Ground-state phase diagram of the lattice gas on the rectangular lattice

The infinite rectangular lattice consists of the integer points (x, y), with metric R² = x² + 2y². Each site has an occupation n = 0 or 1, and H = Σ V nᵢnⱼ + Σ W nᵢnⱼnₖ − Σ μ nᵢ, counting each pair once, with couplings labelled by symmetry class. W acts on every image of the straight row (0,0), (0,1), (0,2) (1 per site).

class | R² | example | pairs per site
1 | 1 | (0,0) to (1,0) | 1
2 | 2 | (0,0) to (0,1) | 1

Bound the ground-state energy per site, E₀, for all real V₁, V₂, W and μ.

With spatial averages θ = ⟨n⟩, P = ⟨nᵢnⱼ⟩ and T = ⟨nᵢnⱼnₖ⟩, the energy per site is E = −μθ + V₁P₁ + V₂P₂ + WT. An inequality that holds in every state of a small cluster can be averaged over all the cluster's symmetry images. That makes it a linear constraint on these moments in any configuration, periodic or not. Below, a, b, c, … are the values on a cluster's sites, in order, and brackets give the classes of their pairs.

On the pair a (0,0), b (1,0) [in class 1], L₁ = ⟨b(1−a)⟩ = θ − P₁ ≥ 0.
On (0,0), (0,1) [in class 2], L₂ = ⟨(1−a)(1−b)⟩ = 1 − 2θ + P₂ ≥ 0.
On the sites of L₁, L₃ = ⟨(1−a)(1−b)⟩ = 1 − 2θ + P₁ ≥ 0.
On the straight row a (0,0), b (0,1), c (0,2) [ab, bc in class 2; abc in T], ⟨ab(1−c) + bc(1−a)⟩ = 2P₂ − 2T, so L₄ = P₂ − T ≥ 0.
On the sites of L₄, L₅ = ⟨b(1−a)(1−c)⟩ = θ − 2P₂ + T ≥ 0.

These, with the obvious P₁ ≥ 0 and T ≥ 0, enclose a polytope with 8 vertices. As E is linear, its least value at a vertex bounds E₀ from below.

vertex | k with Lₖ = 0 | θ | P₁ | P₂ | T | E
I | 1, 2, 3, 4, 5 | 1 | 1 | 1 | 1 | V₁ + V₂ + W − μ
II | 1, 4, 5 | 0 | 0 | 0 | 0 | 0
III | 1, 2, 4 | 1/2 | 1/2 | 0 | 0 | (V₁ − μ)/2
IV | 3, 4, 5 | 1/2 | 0 | 1/2 | 1/2 | (V₂ + W − μ)/2
V | 2, 3, 4 | 1/2 | 0 | 0 | 0 | −μ/2
VI | 1, 2, 5 | 2/3 | 2/3 | 1/3 | 0 | (2V₁ + V₂ − 2μ)/3
VII | 2, 3, 5 | 2/3 | 1/3 | 1/3 | 0 | (V₁ + V₂ − 2μ)/3
VIII | 3, 5 | 1/2 | 0 | 1/4 | 0 | (V₂ − 2μ)/4

Periodic structures realize these:
I: the full lattice.
II: the empty lattice.
III: particles only where y ≡ 0 mod 2 (2-site cell).
IV: particles only where x ≡ 0 mod 2 (2-site cell).
V: particles only where x + y ≡ 0 mod 2 (2-site cell).
VI: vacancies only where y ≡ 0 mod 3 (3-site cell).
VII: vacancies only where x − y ≡ 0 mod 3 (3-site cell).
VIII: particles only where 2x + y ≡ 0, 1 mod 4 (4-site cell).

As all 8 are realized, the bound is always exact. A realized vertex is a ground state wherever no adjacent vertex (in brackets) is lower, for example:
VI: V₁ + 2V₂ + 3W ≥ μ (I), 2μ ≥ 2V₁ + V₂ (II), μ ≥ V₁ + 2V₂ (III), V₁ ≤ 0 (VII).
VII: 2V₁ + 2V₂ + 3W ≥ μ (I), μ ≥ 2V₁ + 2V₂ (V), V₁ ≥ 0 (VI), 2μ ≥ 4V₁ + V₂ (VIII).
VIII: 2μ ≥ V₂ (II), V₂ + 2W ≥ 0 (IV), V₂ ≤ 0 (V), 4V₁ + V₂ ≥ 2μ (VII).

The last table starts from the box in which each moment has its own range, and admits the Lₖ by cluster size. It counts the region's vertices and those that a structure realizes. The searches whose results were kept took under 0.01 s, with candidate clusters and inequalities already listed.

inequalities | vertices | realized | relative volume
none | 16 | 2 | 98.7
up to 2 sites | 12 | 4 | 20.6
up to 3 sites | 8 | 8 | 1.00